Consistent marginals for the spin-3/2 Heisenberg J₁–J₄ chain

Each site n ∈ ℤ has a spin Sₙ of length 3/2 (ħ = 1), and

H = Σₙ [Sₙ·Sₙ₊₁ + Sₙ·Sₙ₊₄].

Bound the ground-state energy per site, e, by requiring a cluster's density matrix to look translation invariant.

Gaps and percentages come from the printed, rounded numbers, unless stated otherwise.

On S₁…S₅, sharing each term equally among its copies gives

K = (1/4) (S₁·S₂ + S₂·S₃ + S₃·S₄ + S₄·S₅) + S₁·S₅,

whose translates add up to H. The lowest sectors of K begin at −5.497 for total spin ½ (20 multiplets), −5.384 for 3/2 (34) and −4.780 for 5/2 (36). So e ≥ −5.497 (bounds are verified and rounded outwards). Averaged over translations, the true state has the same reduced density matrix (marginal) on S₁…S₄ and S₂…S₅, and minimizing ⟨K⟩ under that condition raises the bound to −5.257. To see what matters, each row below requires one more operator to have the same mean on all its copies in the cluster. Each was picked for its gain and simplicity, from up to 13 tried at that step.

operator | copies' means in the previous optimal density matrix | e ≥ | part of the full gain so far | lost if only this row is dropped (from unrounded values)
Sₙ·Sₙ₊₁ | −1.86, −2.46, −2.46, −1.86 | −5.400 | 40% | 7%
Sₙ·Sₙ₊₂ | 0.16, −0.44, 0.16 | −5.318 | 75% | 31%
{Sₙ·Sₙ₊₃, Sₙ₊₃·Sₙ₊₁} (anticommutator) | −3.47, −4.00 | −5.314 | 76% | 6%
(Sₙ·Sₙ₊₃)² | 4.13, 4.00 | −5.310 | 78% | 4%
(Sₙ·Sₙ₊₂)² | 3.54, 3.76, 3.52 | −5.306 | 80% | 4%
(Sₙ·Sₙ₊₁)² | 6.37, 7.37, 6.74, 6.34 | −5.301 | 82% | 2%

The multipliers of these conditions add terms that cancel between translates. Rounded, they give the certificate

K′ = 0.2 S₁·S₂ + 0.27 S₂·S₃ + 0.06 S₃·S₄ + 0.47 S₄·S₅ + S₁·S₅ + 0.135 S₁·S₃ − 0.32 S₂·S₄ + 0.185 S₃·S₅ + 0.085 {S₁·S₄, S₄·S₂} − 0.085 {S₂·S₅, S₅·S₃} + 0.13 (S₁·S₄)² − 0.13 (S₂·S₅)² + 0.005 (S₁·S₃)² + 0.06 (S₂·S₄)² − 0.065 (S₃·S₅)² − 0.01 (S₁·S₂)² + 0.01 (S₂·S₃)² + 0.015 (S₃·S₄)² − 0.015 (S₄·S₅)².

The lowest sectors of K′ begin at −5.309 for total spin ½, −5.303 for 3/2, −5.280 for 5/2 and −5.305 for 7/2. So e ≥ −5.309. The last row's −5.301 uses the multipliers before rounding, and the full −5.257 uses all the conditions, in separate certificates.

Matrix-product states of bond dimension χ give e ≤ −3.840 (χ = 2), −4.017 (χ = 4), −4.173 (χ = 8), −4.300 (χ = 16) and −4.343 (χ = 32). The best product state found has −3.875, so the correlation energy is about 0.468. The table's three lower bounds impose no condition, equal means for the terms of H, and equal marginals. The gap from the third to −4.343 is given relative to the correlation energy.

cluster | states | no condition | terms of H | marginals | gap | time
S₁…S₅ | 1024 | −5.497 | −5.400 | −5.257 | 195% | 0.7 s
S₁…S₆ | 4096 | −5.209 | −5.105 | −5.005 | 141% | 4 s

Hence −5.005 ≤ e ≤ −4.343. The lower bound comes from the marginals on S₁…S₆, by a separate certificate that is not printed. On S₁…S₆, operators outside H close 13% of the gap left at −5.105.

uncertified mean | optimum on 5 spins | on 6 | trial state
Sₙ·Sₙ₊₁ | −2.253 | −1.786 | −1.850
Sₙ·Sₙ₊₄ | −3.003 | −3.219 | −2.494
Sₙ·Sₙ₊₂ | 0.305 | 0.067 | 0.034
{Sₙ·Sₙ₊₃, Sₙ₊₃·Sₙ₊₁} | −3.666 | −3.269 | −3.232
(Sₙ·Sₙ₊₃)² | 3.905 | 4.274 | 4.231
(Sₙ·Sₙ₊₂)² | 3.732 | 4.227 | 4.038
(Sₙ·Sₙ₊₁)² | 6.423 | 6.230 | 6.199

The optimum has entropy 2.44 bits on S₁…S₅ but 3.98 on S₁…S₄, a drop that no translation-invariant state can have. On S₁…S₆ the drop is 1.3 bits.